Is there a bond in the 2pπ state of an electron and the charges 2/3 and 1/3?

An electron in ℝ³ has H = −½Δ − 2/(3r_A) − 1/(3r_B) in atomic units, with A and B fixed R apart. In ξ = (r_A+r_B)/R and η = (r_B−r_A)/R, the level that becomes 2p in the united atom, 2pπ, has axial angular momentum m = 1, no node in ξ and no node in η. With its energy E(R), does W = E + 2/(9R) have a well, or dip under its limit at infinite R?

Bounds are rounded outwards (lower ones down, upper ones up), with the well's depth and R²E rounded down, distances after "good to" up, and chords' coefficients to the nearest. The percentage comes from the printed numbers.

At large R, 2pπ becomes A's n = 2 parabolic state with n₁ = 0, n₂ = 0, at −1/18. There W ≈ −1/18 − 1/(9R) + 9/(2R³) (uncertified), which attracts at long range through the charges 1/3 and −1/3 of the fragments.

With E = −2p²/R², 2r_Ar_B(H−E) is the sum of X = −∂(ξ²−1)∂ + 1/(ξ²−1) + p²(ξ²−1) − Rξ on ξ > 1 and Y = −∂(1−η²)∂ + 1/(1−η²) + p²(1−η²) − (1/3)Rη on |η| < 1. X's lowest eigenvalue α and Y's lowest β grow with p and cancel at the level, so 2pπ lies above a trial energy exactly when α + β > 0 there. On Laguerre and Legendre series, X and Y are diagonal plus a sum of squares. Dropping the squares beyond a cut gives exact floors under α and β, and zeroing the coefficients beyond it gives ceilings.
An uncertified scan of the curve suggests three distances, and their energies the trial value W = −0.0645, where p² = (1/9)R + 0.03225R²:
R = 6, p² ≈ 1.8277: α ≥ −3.11 and β ≥ 3.21, so α + β ≥ 0.1.
R = 8, p² ≈ 2.9529: α ≤ −3.88 and β ≤ 3.87, so α + β ≤ −0.01.
R = 10, p² ≈ 4.3361: α ≥ −4.589 and β ≥ 4.599, so α + β ≥ 0.01.
So W is under −0.0645 at 8 but above it at 6 and 10, and has a minimum between. Shorter cuts at N Laguerre and L Legendre terms show how many that takes:
N | L | W(6) ≥ | W(8) ≤ | W(10) ≥ | well? | time
2 | 2 | −0.09529 | −0.06350 | −0.12066 | undecided | 4 ms
2 | 4 | −0.06300 | −0.06469 | −0.06507 | undecided | 4 ms
2 | 6 | −0.06294 | −0.06470 | −0.06441 | yes | 4 ms

Closer triples narrow it. W(8.4) is at least 7.3×10⁻⁶ under W(8.2) and 6.9×10⁻⁶ under W(8.6). W(8.4) is at least 5.7×10⁻⁸ under W(8.38) and 8.5×10⁻⁸ under W(8.42). So a minimum lies within 0.02 of 8.4, where W ≤ −0.06473.

Here are more enclosures along 2pπ. The kinetic energy T, and W's slope, which the virial theorem gives as −(W+T)/R from unrounded values, are uncertified.
R | E | W + 1/18 | T | slope
5 | [−0.10437, −0.10436] | [−0.00437, −0.00436] | 0.0813 | −0.0043
6.7 | [−0.09715, −0.09714] | [−0.00843, −0.00841] | 0.0712 | −0.0011
8.4 | [−0.09120, −0.09119] | [−0.00919, −0.00917] | 0.0647 | 7×10⁻⁷
10 | [−0.08663, −0.08662] | [−0.00886, −0.00884] | 0.0609 | 0.00035
13 | [−0.08024, −0.08023] | [−0.00760, −0.00758] | 0.0575 | 0.00043
21 | [−0.07115, −0.07114] | [−0.00502, −0.00500] | 0.0559 | 0.00022
30 | [−0.06656, −0.06655] | [−0.00360, −0.00358] | 0.0557 | 0.00011

To cover the gaps between these points, note that the product RE falls as R grows, with slope −T. So a floor under E at R keeps W ≥ −0.073 inwards as far as (RE + 2/9)/(−0.073):
E(30) ≥ −0.0666 gives RW ≥ −1.998 + 2/9, good to 24.4.
E(24.4) ≥ −0.0691 gives RW ≥ −1.68604 + 2/9, good to 20.1.
E(20.1) ≥ −0.0719 gives RW ≥ −1.44519 + 2/9, good to 16.8.
E(16.8) ≥ −0.075 gives RW ≥ −1.26 + 2/9, good to 14.3.
E(14.3) ≥ −0.0782 gives RW ≥ −1.11826 + 2/9, good to 12.3.
E(12.3) ≥ −0.0816 gives RW ≥ −1.00368 + 2/9, good to 10.8.
E(10.8) ≥ −0.0847 gives RW ≥ −0.91476 + 2/9, good to 9.5.
E(9.5) ≥ −0.088 gives RW ≥ −0.836 + 2/9, good to 8.5.
E(8.5) ≥ −0.0909 gives RW ≥ −0.77265 + 2/9, good to 7.55.
E(7.55) ≥ −0.0941 gives RW ≥ −0.710455 + 2/9, good to 6.69.
In all, 17 steps reach 0, the shortest 0.79 long at R = 5.87. W ≥ −0.0665 takes 42 steps (0.2 s). W ≥ −0.065 takes 115 steps (0.6 s).

As the lowest level of its symmetry, 2pπ also has a concave R²E, since in lengths scaled by R it is the minimum of expectation values that are linear in R. So its chords are floors. W ≥ −0.0665 takes 8 chords, among them (coefficients rounded)
2 to 5: R²E from −0.477 to −2.61, so W ≥ 0.945/R² − 0.488778/R ≥ −0.06321
5 to 7: R²E from −2.61 to −4.705, so W ≥ 2.6275/R² − 0.825278/R ≥ −0.06481
7 to 10: R²E from −4.705 to −8.67, so W ≥ 4.54667/R² − 1.09944/R ≥ −0.06647
10 to 15: R²E from −8.67 to −17.36, so W ≥ 8.71/R² − 1.51578/R ≥ −0.06595
15 to 20: R²E from −17.36 to −28.77, so W ≥ 16.87/R² − 2.05978/R ≥ −0.06288
The closer floor −0.06476 takes 16 chords.

So the least W for R ≤ 30 is in [−0.06476, −0.06473], a gap of 0.33% of the depth 0.00917 that comes next. 2pπ is bound by at least 0.00917 hartree (0.24 eV) against −1/18. Multiplying both charges by t, at R/t, multiplies E by t² and the repulsion by t³, so it stays bound for t < 1 + 0.00917×8.4/(2/9), which is at least 1.34.